Bound states of a network with ten attractive vertices and one lead

The wires are AB, AC, AI, CE, EG, JK of length 1; AD, DF, FH, FJ, GI, HJ of length 2. A half-infinite lead starts at J. A continuous ψ has the energy ∫ψ′² + Σαψ(vertex)², with α = −3/2 at G and K; α = −1 at A, C, E and J; α = −1/2 at D, F, H and I; α = 0 at B. Count the levels λ = −κ² below the continuum, and bound them.

Bounds on λ and κ are rounded outwards (lower ones down, upper ones up), and for the supersolution κ coth κℓ is rounded down and κ/sinh κℓ up. Percentages and factors come from the printed bounds, and are rounded up.

For given vertex values, named after the vertices, the least energy is approached with ψ linear on the wires and nearly constant on the leads:

5A²/2 + B² + C² + D²/2 + E² + F² + H²/2 + I² + J² − K²/2 − 2AB − 2AC − AD − 2AI − 2CE − DF − 2EG − FH − FJ − GI − HJ − 2JK
= (B − A)² − (1/2)(K + 2J)² + (C − A − E)² + (1/2)(D − A − F)² + (1/2)(H − F − J)² + (5/2)(J − 2F/5)² − (2/5)(F + 5A/4)² + (5/8)(A − 8E/5 − 8I/5)² − (8/5)(E + 5G/8 + I)² + (5/8)(G + 4I/5)² + (3/5)I².

With three negative squares, there are exactly three negative levels.

Cutting every wire at its midpoint lowers all levels, and forcing ψ = 0 at a vertex's neighbours raises the lowest. Either way, each attractive vertex is left at the centre of a star, whose κ solves one equation.

vertex | cut star | pinned star
A | κ[3 tanh(κ/2) + tanh(κ)] = 1, κ ≤ 0.656 | unbound: Σ1/ℓ = 7/2 ≥ 1
C, E | κ[2 tanh(κ/2)] = 1, κ ≤ 1.044 | unbound: Σ1/ℓ = 2 ≥ 1
D, H | κ[2 tanh(κ)] = 1/2, κ ≤ 0.522 | unbound: Σ1/ℓ = 1 ≥ 1/2
F | κ[3 tanh(κ)] = 1/2, κ ≤ 0.42 | unbound: Σ1/ℓ = 3/2 ≥ 1/2
G | κ[tanh(κ/2) + tanh(κ)] = 3/2, κ ≤ 1.133 | unbound: Σ1/ℓ = 3/2 ≥ 3/2
I | κ[tanh(κ/2) + tanh(κ)] = 1/2, κ ≤ 0.602 | unbound: Σ1/ℓ = 3/2 ≥ 1/2
J | κ[1 + tanh(κ/2) + 2 tanh(κ)] = 1, κ ≤ 0.474 | unbound: Σ1/ℓ = 2 ≥ 1
K | κ[tanh(κ/2)] = 3/2, κ ≤ 1.981 | κ[coth(κ)] = 3/2, κ ≥ 1.28

So −3.93 ≤ λ₁ ≤ −1.63.

For given vertex values, the least energy plus κ²∫ψ² is a quadratic form. Its matrix Q has the diagonal α + κ×(leads) + Σκ coth κℓ and the off-diagonals −κ/sinh κℓ. At κ = 1.44, (κ coth κℓ, κ/sinh κℓ) is (1.611, 0.723) for ℓ = 1; (1.449, 0.163) for ℓ = 2. Rounded down and applied to (1, 1, 1, 1, 1, 1, 1, 1, 1, 3, 20), Q gives

A: 5.282×1 − 0.723×(1 + 1 + 1) − 0.163×1 = 2.95
B: 1.611×1 − 0.723×1 = 0.888
C: 2.222×1 − 0.723×(1 + 1) = 0.776
D: 2.398×1 − 0.163×(1 + 1) = 2.072
E: 2.222×1 − 0.723×(1 + 1) = 0.776
F: 3.847×1 − 0.163×(1 + 1 + 3) = 3.032
G: 1.560×1 − 0.723×1 − 0.163×1 = 0.674
H: 2.398×1 − 0.163×(1 + 3) = 1.746
I: 2.560×1 − 0.723×1 − 0.163×1 = 1.674
J: 4.949×3 − 0.163×(1 + 1) − 0.723×20 = 0.061
K: 0.111×20 − 0.723×3 = 0.051

Such a positive vector with no negative row (a supersolution) makes Q positive semidefinite, so λ₁ ≥ −2.0736. In general Q has one negative pivot for each level below −κ². Take the pivots from A to K.

At κ = 1.435 they are 5.27, 1.51, 2.11, 2.38, 1.97, 3.82, 1.28, 2.38, 2.41, 4.91, 0.00065, and at 1.434 the negative one is K's −0.00027, so −2.0593 ≤ λ₁ ≤ −2.0563.
At κ = 0.971 they are 3.90, 1.11, 1.37, 1.50, 1.05, 2.48, 0.108, 1.49, 0.049, 3.19, −0.435, and at 0.97 the negative ones are I's −0.0059 and K's −0.44, so −0.9429 ≤ λ₂ ≤ −0.9409.
At κ = 0.33 they are 2.68, 0.676, 0.520, 0.386, −1.41, 0.901, 0.599, 0.324, 0.374, −2.06, 0.0048, and at 0.329 the negative ones are E's −1.4, J's −2.2 and K's −0.024, so −0.10890 ≤ λ₃ ≤ −0.10824.

Against those upper bounds, κ² of the deepest cut stars overstates the binding energies by at most 91%, 37% and a factor of 11, and the supersolution, with κ set just above the numerical ground state's, overstates the first by at most 0.85%.

With R the inverse of the zero-energy form's matrix, changing one α by −1/Rᵥᵥ makes that form singular, and a level passes through zero.

vertex | α | Rᵥᵥ | the count becomes
A | −1 | 8/3 | 4 for α < −11/8 ≈ −1.38
B | 0 | 11/3 | 4 for α < −3/11 ≈ −0.273
C | −1 | 11/4 | 4 for α < −15/11 ≈ −1.36
D | −1/2 | −1/3 | 2 for α ≥ 5/2
E | −1 | 5/12 | 4 for α < −17/5
F | −1/2 | 5/3 | 4 for α < −11/10 ≈ −1.10
G | −3/2 | 8/3 | 4 for α < −15/8 ≈ −1.88
H | −1/2 | 17/3 | 4 for α < −23/34 ≈ −0.676
I | −1/2 | 5/3 | 4 for α < −11/10 ≈ −1.10
J | −1 | 2/3 | 4 for α < −5/2
K | −3/2 | 2/3 | 4 for α < −3